Contact forces on a line: energy bounds for ABCD with masses 6 : 2 : 6 : 1

Particles on a continuous line, at zero total momentum, have H = Σpᵢ²/2mᵢ − Σgᵢⱼ δ(xᵢ − xⱼ), with ħ = 1, masses m_A = 6, m_B = 2, m_C = 6 and m_D = 1, and couplings g_AB = 2, g_AC = 2, g_AD = 4, g_BC = 1, g_BD = 1 and g_CD = 0. Bound the bottom E of the spectrum of ABCD, and test its stability.

Bounds given as decimals are rounded outwards (lower ones down, upper ones up), and decimal values of ε down. Percentages come from the printed numbers.

Pairs. If the kinetic energy is shared out as Σaᵢⱼpᵢⱼ², with pᵢⱼ conjugate to xᵢ − xⱼ, each attractive pair contributes at least −g²/4a. With μ the reduced mass, the naive a = 1/(6μ) drops the pairs' overall motion, and Hall and Post's a = (mᵢ + mⱼ)/(2μΣm) does not. Their optimized version also mixes spectators' momenta into each pᵢⱼ (particles are numbered alphabetically). Percentages are gaps to the best upper bound, relative to its size.
The attractive pairs AB, AC, AD, BC and BD get a = (1/9, 1/18, 7/36, 1/9, 1/4) and E ≥ −9 − 18 − 144/7 − 9/4 − 1 = −1423/28 (141%), or a = (8/45, 2/15, 49/180, 8/45, 3/20) and E ≥ −45/8 − 15/2 − 720/49 − 45/32 − 5/3 ≥ −30.90 (46%). With p₁₂ = (p₁ − p₂)/2 + (45/143)p₃ + (93/286)p₄, p₁₃ = (p₁ − p₃)/2 + (7/67)p₂ + (33/134)p₄, p₁₄ = (p₁ − p₄)/2 + (3/8)p₂ + (83/200)p₃, p₂₃ = (p₂ − p₃)/2 − (38/157)p₁ − (30/157)p₄ and p₂₄ = (p₂ − p₄)/2 + (57/586)p₁ + (38/293)p₃, the shares can be a = (0.2135, 0.1477, 0.5116, 0.1156, 0.1544), rounded down, and E ≥ −23.06 (9.1%).

Orderings. Cut space into the orderings of the particles, and split each contact's g into shares y and y′ for the two orderings that meet there. In one ordering, give the particles numbers u that step up by y from left to right. Completing the squares |∂ᵢΨ + 2mᵢuᵢΨ|², with Σmu shifted to 0, absorbs those shares and leaves the energy ε = −2[Σmu² − (Σmu)²/Σm], so E ≥ min ε. One choice is y = g/2. Another is Barta's, 2mᵢuᵢ = −∂ᵢ ln ψ for ψ = exp(−Σκᵢⱼ|xᵢ − xⱼ|) with κ = μg, and then ε is ψ's local energy. Mirror images are counted together.
Here κ = 3 (AB), 6 (AC), 24/7 (AD), 3/2 (BC), 2/3 (BD) and 0 (CD).
ordering | ε for y = g/2 | 2mu from ψ | its ε
ABCD | −44/3 | −87/7, 5/6, 15/2, 86/21 | −1097/42
ABDC | −44/3 | −87/7, 5/6, 86/21, 15/2 | −1097/42
ACBD | −193/15 | −87/7, 9/2, 23/6, 86/21 | −559/21
ACDB | −29/3 | −87/7, 9/2, 58/21, 31/6 | −526/21
ADBC | −173/3 | −87/7, 58/21, 13/6, 15/2 | −947/42
ADCB | −493/15 | −87/7, 58/21, 9/2, 31/6 | −526/21
BACD | −44/3 | −31/6, −45/7, 15/2, 86/21 | −487/21
BADC | −204/5 | −31/6, −45/7, 86/21, 15/2 | −487/21
BCAD | −337/15 | −31/6, −9/2, 39/7, 86/21 | −58/3
BDAC | −673/15 | −31/6, −58/21, 3/7, 15/2 | −319/21
CABD | −59/3 | −15/2, −3/7, 23/6, 86/21 | −352/21
CBAD | −141/5 | −15/2, −13/6, 39/7, 86/21 | −101/6
Halving is limited by ADBC, where u = (0, 2, 5/2, 3) and E ≥ −2[141/2 − 25²/15] = −173/3 (173%). Barta's choice is limited by ACBD, and gives E ≥ −559/21 (26%).

Best shares. Maximizing min ε, with y + y′ ≥ g at each contact, is a convex problem, whose solution is rounded here. The last column compares its multipliers with the orderings' probabilities in the best one-term trial state, each rounded so that they add up to 1.
ordering | y | ε | probability
ABCD | 1.147, 0.379, 1.193 | −21.23 | 0.066 / 0.060
ABDC | 1.136, 1.584, −1.193 | −21.23 | 0.033 / 0.031
ACBD | 1.192, 0.621, 0.977 | −21.23 | 0.093 / 0.080
ACDB | 1.238, 0.948, 0.023 | −21.22 | 0.069 / 0.065
ADBC | 2.11, −0.584, 0.161 | −21.23 | 0.035 / 0.034
ADCB | 2.244, −0.948, 0.839 | −21.24 | 0.059 / 0.054
BACD | 0.853, 1.092, 1.238 | −21.22 | 0.139 / 0.138
BADC | 0.864, 2.325, −1.238 | −21.22 | 0.070 / 0.072
BCAD | 0.824, 0.908, 1.756 | −21.24 | 0.151 / 0.153
BDAC | −0.205, 1.675, 0.762 | −21.23 | 0.084 / 0.096
CABD | 0.808, 0.984, 1.205 | −21.23 | 0.111 / 0.119
CBAD | 0.176, 1.016, 1.89 | −21.23 | 0.090 / 0.098
So E ≥ −21.24, and with six decimals in y, E ≥ −21.224 (0.45%, 0.09 s).

Upper bounds. The state exp(−Σ c × gap between neighbours) is continuous if each rate c depends only on the two groups that the gap separates, and an ordering then has weight Π1/c, as does its mirror image.
Barta's ψ has c = 87/7 (A|BCD), 31/6 (B|ACD), 15/2 (C|ABD), 86/21 (D|ABC), 487/42 (AB|CD), 111/14 (AC|BD) and 29/3 (AD|BC), and the weighted mean of its ε gives E ≤ −20.96. Rates (12, 5.2, 8.1, 4.2, 11, 8.2, 9.9) give −21.030, and a sum of six such terms gives −21.129 (5.2 s).

Result. The same method bounds the fragments, whose energies are the break-up thresholds. For the whole cluster, −21.224 ≤ E ≤ −21.129. The thresholds obey E(ACD) ≥ −13.095, E(ABC) ≥ −11.932, E(ABD) ≥ −11.830 and E(BC) + E(AD) ≥ −7.608, and the rest are no lower than the last, so ABCD is stable by at least 8.0.